Eight spin-polarized electrons on Haldane's sphere at 2l = 13 with V₁ and V₃ repulsion

N = 8 spin-polarized electrons share the 14 orbitals of one Landau level on a sphere, a finite shell with l = 13/2. That is one flux quantum below the value 2l = 2 N − 2 of the composite-fermion liquid ν = 1/2 state. With n_m the number of pairs of angular momentum 2l − m (m odd), and Haldane's pseudopotentials V_m as coefficients,
H = n₁ + 0.75 n₃.
Bound the ground-state energy E.

Bounds are rounded outwards (lower ones down, upper ones up), and the certificate's constant down. Gaps come from the printed numbers, and the shares of the excess are rounded to sum to 100%.

The 7 numbers n_m ≥ 0 sum to 28. Spread evenly over the pair states they give 12.538, the mean energy of all 3,003 states. The occupations 11000011111100 of the L_z orbitals give E ≤ 10.822. An unrestricted determinant (80 ms) gives E ≤ 10.726. The best vector in 151 occupation states (20 ms) gives E ≤ 10.043. Gaps to the best upper bound are given as shares of the 2.495 gained below that mean.

Minimizing ⟨H⟩ over mean n_m, under conditions that every state obeys, bounds E from below. The rank-k density multipole has the square G_k = 8 + 2 Σ R_k(m) n_m ≥ 0, where the 6j symbol in R_k(m) = 14(−1)^m{13/2 13/2 13−m; 13/2 13/2 k} makes it a polynomial in x = (13 − m)(14 − m)/97.5 − 1: R₁ = x, R₂ = (195 x² + 2 x − 65)/128. The six holes form h_m = n_m − (1/7) w_m ≥ 0 pairs in a channel of w_m states, so n₁ ≥ 25/7, n₃ ≥ 3, n₅ ≥ 17/7 and so on.
With G₁ alone, the minimum 3.857 has n₁ = 27/7 and n₅ = 169/7, where R₁ ≈ 0.600, −0.262 and G₁ = 0. Dually, with rounded multipliers, every V_m ≥ 0.3035 + 1.1607 R₁, and Σ R_k n_m ≥ −4, so E ≥ 28·0.3035 − 4·1.1607 ≥ 3.855.
With G₁ and G₂ alone, the minimum 6.547 has n₁ = 275/42, n₅ ≈ 18.31 and n₁₃ = 113/36, where R₂ ≈ 0.050, −0.408, 1.000 and G₁ = G₂ = 0. Dually, again with rounded multipliers, every V_m ≥ 0.4315 + 0.9077 R₁ + 0.4762 R₂, so E ≥ 28·0.4315 − 4·1.3839 ≥ 6.546.
With G₁, …, G₅ alone, the minimum 8.063 has n₁ ≈ 6.20, n₃ ≈ 2.49, n₅ ≈ 13.72 and n₉ ≈ 5.60, where R₅ ≈ −0.400, 0.326, −0.350, 0.441 and G₁ = G₂ = G₅ = 0.
With G₁, …, G₆ alone, the minimum 8.176 has n₁ ≈ 6.28, n₃ ≈ 2.52, n₅ ≈ 12.72, n₇ ≈ 1.67 and n₉ ≈ 4.80, where R₆ ≈ −0.242, −0.058, −0.083, 0.322, −0.378 and G₁ = G₂ = G₅ = G₆ = 0.
Each row gives the bound, and the multipole that its minimum violates most, both from unrounded n_m.
conditions | E ≥ | gap | worst multipole | time
G_k, k ≤ 1 | 3.857 | 248% | G₅ = −12 | <1 ms
G_k, k ≤ 2 | 6.547 | 140% | G₅ = −16 | <1 ms
G_k, k ≤ 3 | 6.547 | 140% | G₅ = −16 | <1 ms
G_k, k ≤ 4 | 6.547 | 140% | G₅ = −16 | <1 ms
G_k, k ≤ 5 | 8.063 | 79% | G₉ = −5.9 | <1 ms
G_k, k ≤ 6 | 8.176 | 75% | G₉ = −3.5 | 1 ms
G_k, k ≤ 8 | 8.176 | 75% | G₉ = −3.5 | 1 ms
G_k, k ≤ 10 | 8.340 | 68% | all ≥ 0 | 2 ms
all G_k, holes | 8.700 | 54% | all ≥ 0 | 2 ms

A rounded certificate for the full linear program subtracts
0.527 G₁ + 0.098 G₂ + 0.254 G₅ + 0.047 G₉ + 0.325 h₁₁ + 0.897 h₁₃
from H, leaving the constant −7.04772 and pair energies ≥ 0.56203. So E ≥ 28·0.56203 − 7.04772 ≥ 8.689. The best trial state's excess of 1.354 over that sits, by unrounded values, in G₅ (66%), G₂ (14%), G₉ (10%) and h₁₁ (9%), with the other 1% in smaller terms. The unrounded certificate, which isn't printed, proves the stronger 8.700.

For cubic O, O†O + OO† has no three-body part, so it constrains the n_m too. Its positivity for O = a†a†a† (T1: 15 blocks up to 2×2, 30 ms) gives 9.235 (gap 32%). Adding O = a†a†a (T2: 19 blocks up to 7×7, 70 ms) gives 9.604 (gap 18%). In all, 9.604 ≤ E ≤ 10.043, with the lower bound from the run with T2, whose own certificate isn't printed.

The mean n_m at each optimum, and the structure factor from all the unrounded n_m (uncertified):
m | x | spread evenly | linear program | + T1, T2 | best trial
1 | 0.60 | 7.69 | 5.97 | 6.06 | 6.04
3 | 0.13 | 6.46 | 3.64 | 4.73 | 5.34
5 | −0.26 | 5.23 | 11.16 | 8.59 | 7.55
7 | −0.57 | 4.00 | 3.31 | 4.63 | 4.73
9 | −0.79 | 2.77 | 3.06 | 2.78 | 3.10
11 | −0.94 | 1.54 | 0.71 | 1.08 | 1.10
13 | −1.00 | 0.31 | 0.14 | 0.14 | 0.14
G_k/8 for k = 1, …, 12, linear program: 0, 0, 1.38, 0.65, 0, 0.36, 1.31, 0.95, 0, 0.08, 0.28, 0.36.
+ T1, T2: 0.00, 0.17, 1.17, 0.54, 0.26, 0.53, 0.91, 0.71, 0.33, 0.21, 0.27, 0.34.
Best trial: 0.00, 0.24, 1.05, 0.51, 0.44, 0.52, 0.77, 0.64, 0.36, 0.31, 0.31, 0.31.

With the same H and other fluxes:
2l | E ≥ | E ≤
11 | 12.270 | 12.654
12 | 10.847 | 11.280
13 | 9.604 | 10.043
14 | 8.465 | 8.961
The cusp E(12) + E(14) − 2E(13) lies between −0.774 and 1.033, which leaves its sign open.